Rydberg blockade on a king's graph with vacancies (12 atoms), at detuning Δ = 2

12 atoms sit on a square grid of spacing 1 (dots are empty):
  1  .  .  2  3
  .  4  5  6  7
  8  9 10 11 12
A radius of 1.6 blockades 25 pairs. No such pair may be doubly excited. In units of half the Rabi frequency, H = −Σ σˣᵢ − Δk on the allowed configurations, where k counts excited atoms and Δ = 2. Bound the lowest energy E₀.

Bounds, including those on Hψ/ψ, ⟨k⟩ and the cliques' levels, are rounded outwards (lower ones down, upper ones up). Widths come from the printed bounds.

Keeping the blockade only inside the cliques {1}, {2,3}, {4,5,9,10}, {6,7,11,12}, {8} enlarges the space, which can only lower the energy. Each clique is then a superatom whose drive grows as √size, with lowest level −(2 + √(4 + 4×4))/2 > −3.237, −(2 + √(4 + 4×2))/2 > −2.733 and −(2 + √(4 + 4×1))/2 > −2.415, so E₀ ≥ −2×3.237 − 2.733 − 2×2.415 = −14.037.

Off-diagonal elements are ≤ 0, so E₀ ≥ min Hψ/ψ for any ψ > 0 (Barta). The N(k) configurations with k excitations leave at most F(k) atoms free to be excited. Take ψ = 1.09ᵏ. Then Hψ/ψ (last column) is lowest for an excited set that leaves the most free:
k | N | such a set | its free atoms | F | −k/1.09 − 2k − 1.09F ≥
0 | 1 | {} | {1…12} | 12 | −13.08
1 | 12 | {1} | {2,3,5…12} | 10 | −13.82
2 | 41 | {1,8} | {2,3,5,6,7,10,11,12} | 8 | −14.56
3 | 47 | {1,3,8} | {5,10,11,12} | 4 | −13.12
4 | 21 | {1,3,8,12} | {5,10} | 2 | −13.85
5 | 3 | {1,2,8,10,12} | {} | 0 | −14.59
So this ψ gives E₀ ≥ −14.59. From above, ψ = 2.5ᵏ weights the rows by N×6.25ᵏ ≈ 1, 75, 1602, 11,475, 32,043, 28,610. The unrounded weights give ⟨k⟩ ≥ 4.185, so E₀ ≤ −(2 + 2/2.5)⟨k⟩ ≤ −11.71.

Now let ψ be any function of k. Barta gives E₀ ≥ −13.87 if every ratio r(k) = ψ(k+1)/ψ(k) has F(k)r(k) ≤ 13.87 − 2k − k/r(k−1). Rounding each down:
  r(0) = 13.87/12 → 1.155
  r(1) = (13.87 − 2 − 1/1.155)/10 → 1.1
  r(2) = (13.87 − 4 − 2/1.1)/8 → 1.006
  r(3) = (13.87 − 6 − 3/1.006)/4 → 1.221
  r(4) = (13.87 − 8 − 4/1.221)/2 → 1.296
and finally 13.87 − 10 − 5/1.296 ≈ 0.012 ≥ 0. This is a tridiagonal eigenproblem with squared off-diagonals (k+1)F(k) = 12, 20, 24, 16, 10. Rayleigh's upper bound replaces F(k) by its mean (k+1)N(k+1)/N(k), giving 12, 2²×41/12 ≈ 13.7, 3²×47/41 ≈ 10.3, 4²×21/47 ≈ 7.15, 5²×3/21 ≈ 3.57.

Or each excited atom brings its own factor:
atoms | neighbours | factor | true occupation ≈
1 | 1: {4} | 2.22 | 0.85
8 | 8: {4,9} | 1.97 | 0.84
3 | 3: {2,6,7} | 1.33 | 0.58
12 | 12: {6,7,11} | 1.81 | 0.83
2 | 2: {3,5,6,7} | 1.33 | 0.21
9 | 9: {4,5,8,10} | 0.54 | 0.004
4 | 4: {1,5,8,9,10} | 0.23 | 0.0002
7 | 7: {2,3,6,11,12} | 0.3 | 0.004
10 | 10: {4,5,6,9,11} | 1.3 | 0.57
11 | 11: {5,6,7,10,12} | 0.51 | 0.005
5 | 5: {2,4,6,9,10,11} | 1.3 | 0.21
6 | 6: {2,3,5,7,10,11,12} | 0.21 | 0.0003
Of the 125 configurations, none is worse than the first of these three:
  {4,6} excited, none free: −4 − 1/0.23 − 1/0.21 ≥ −13.110
  {1,6,9} excited, none free: −6 − 1/2.22 − 1/0.21 − 1/0.54 ≥ −13.065
  {1,7,8,10} excited, none free: −8 − 1/2.22 − 1/0.3 − 1/1.97 − 1/1.3 ≥ −13.061
So E₀ ≥ −13.110, against −14.59 with one factor.

Barta's and Rayleigh's bounds, each optimized separately, with parameters counted after symmetry and widths relative to the 2.5767 that driving provably gains below −10:
  ψ(k), from the two tridiagonal eigenvalues (5 parameters): [−13.8648, −11.7655], 81%
  a factor per excited atom (12 parameters): [−13.0360, −12.5560], 19%
  × a function of k (16 parameters): [−12.8484, −12.5575], 11%
  × a factor per free atom (24 parameters): [−12.6331, −12.5752], 2.2%
  × pair factors at distance 2 in the blockade graph (42 parameters, 0.1 s): [−12.5893, −12.5767], 0.49%
  eigenvector (all 125 configurations): [−12.5768, −12.5767]

Eigenvectors also give E₀ ≥ −11.5684 at Δ = 1.75 and −13.6198 at 2.25. By concavity in Δ, the ground state's ⟨k⟩ lies between 4(12.5767 − 11.5684) = 4.0332 and 4(13.6198 − 12.5767) = 4.1724. So a measurement finds one of the 3 maximum independent sets with probability ≥ ⟨k⟩ − 4 ≥ 0.0332 (numerically 0.38).